Lower bounds from spin-reflection positivity for an acyclic C₉H₁₁ radical in the Hubbard model

The molecule is C₉H₁₁, with the SMILES [CH2]C(=C)C=C(C=C)C=C. Its nine carbons, numbered in that order, have one π orbital each, and the eight bonds are 1–2–3, 4–5–6–7, 8–9, 2–4 and 5–8. The Hamiltonian is H = −t Σ hᵢⱼ + U Σ nᵢ↑nᵢ↓, where hᵢⱼ = Σσ (c†ᵢσ cⱼσ + h.c.) hops along a bond. Here t = 1 and U = 3, so energies are in units of t.

E(M) is the lowest energy of this finite lattice model with nine π electrons and Sᶻ = M, that is, with total spin at least M. We certify these energies and the spin gap.

Bounds are rounded outwards (lower ones down, upper ones up), unless marked ≈. Differences and percentages come from the printed numbers, and errors marked < are rounded up.

Atoms 1, 3, 4, 6 and 8 form one sublattice, against four in the other, and we start from half the difference, M = 1/2. Exchange particles and holes for the down spins, with a sign on one sublattice. A state becomes a 126×126 matrix W, indexed by the occupations a of five up electrons and b of five down holes. H acts as L(W) = TW + WT + D∘W, where T is the spinless hopping, ∘ multiplies entries, and D(a, b) = 15 − 3a·b. The cross term is minus a Gram matrix.

Replacing a Hermitian W by |W| can't raise that term and changes no other, so some lowest state has W₀ ⪰ 0 (Lieb). If W ≻ 0 and L(W) ⪰ eW, then E(1/2) tr(W₀W) = tr(W₀L(W)) ≥ e tr(W₀W). This matrix form of Barta's bound needs only 126×126 factorizations for 15,876 amplitudes. The Hückel levels are ±2.084, ±1.572, ±1, ±0.432 and 0. W = 1 has L(W) = 2T, so the lowest five give e ≈ 2×(−5.088) = −10.176. The best determinant found gives −4.68924 and a converged Lanczos vector −5.51872. Errors below are measured from the latter, as shares of the correlation energy between the two, 0.82948.

The matrix exp(−βT) is a projected spin-density-wave state, and multiplying its entries by exp(−gD), a Gutzwiller factor, keeps it positive. With tr W² = 1 and δ = 10⁻⁷ added to the diagonal, the largest e and the Rayleigh quotient bracket E(1/2) (a dash is below −100):

β | g = 0 | g = 0.05 | g = 0.1 | g = 0.2 | g = 0.3
0.3 | [−7.1, −3.7] | [−7.4, −3.4] | [−7.7, −3.1] | [−8.2, −2.5] | [−8.6, −1.9]
0.5 | [−7.7, −4.68] | [−6.37, −4.53] | [−6.7, −4.2] | [−7.3, −3.6] | [−7.9, −2.9]
0.7 | [−28, −4.90] | [−9.4, −4.96] | [−6.10, −4.88] | [−6.8, −4.3] | [−7.4, −3.6]
1.5 | [–, −4.4] | [−38, −4.91] | [−15.0, −5.21] | [−6.16, −5.31] | [−6.50, −4.88]
3 | [–, −3.9] | [−56, −4.60] | [−24, −5.03] | [−12.8, −5.36] | [−10.5, −5.10]
10 | [–, −3.8] | [−84, −4.4] | [−53, −4.90] | [−71, −5.29] | [−91, −5.08]

The best lower bound here, at β = 0.7 and g = 0.1, errs by 70%, and the best upper bound, at β = 3 and g = 0.2, by 19%. The latter state's own lower bound is worse than that of W = 1. Lanczos vectors grown from W = 1 needn't be positive, so δ is tuned for their lower bounds.

steps | least eigenvalue of W | δ | E(1/2) ≥ | error | E(1/2) ≤ | error
4 | −0.02 | 0.1 | −6.73 | 146% | −4.778 | 89%
8 | −0.01 | 0.1 | −6.46 | 113% | −5.404 | 14%
12 | −0.005 | 0.03 | −7.55 | 245% | −5.498 | 2.5%
16 | −0.002 | 0.01 | −7.48 | 236% | −5.5164 | 0.28%
24 | 10⁻⁵ | 0.001 | −5.73 | 25% | −5.51870 | 0.0024%
32 | 4×10⁻⁶ | 10⁻⁵ | −5.5207 | 0.24% | −5.51872 | <0.002%

After 69 Lanczos steps, W's eigenvalues begin 0.816, 0.318, 0.248, 0.220 and 0.187. With δ = 10⁻⁹ it proves −5.51873 ≤ E(1/2) ≤ −5.51872, in 0.2 s. Other sectors go the same way.

M | size of W | free electrons | E(M) ≥ | E(M) ≤ | E(M) − E(M − 1)
1/2 | 126 | −10.176 | −5.5188 | −5.5187 | –
3/2 | 84 | −9.312 | −5.0832 | −5.0831 | [0.4355, 0.4357]
5/2 | 36 | −7.312 | −4.0609 | −4.0607 | [1.0222, 1.0225]
7/2 | 9 | −4.168 | −2.2579 | −2.2578 | [1.8028, 1.8031]
9/2 | 1 | 0.000 | 0.0000 | 0.0000 | [2.2578, 2.2579]

So the ground state is a doublet, and the lowest state of higher spin is 0.4355 to 0.4357 above it, against 0.864 for free electrons.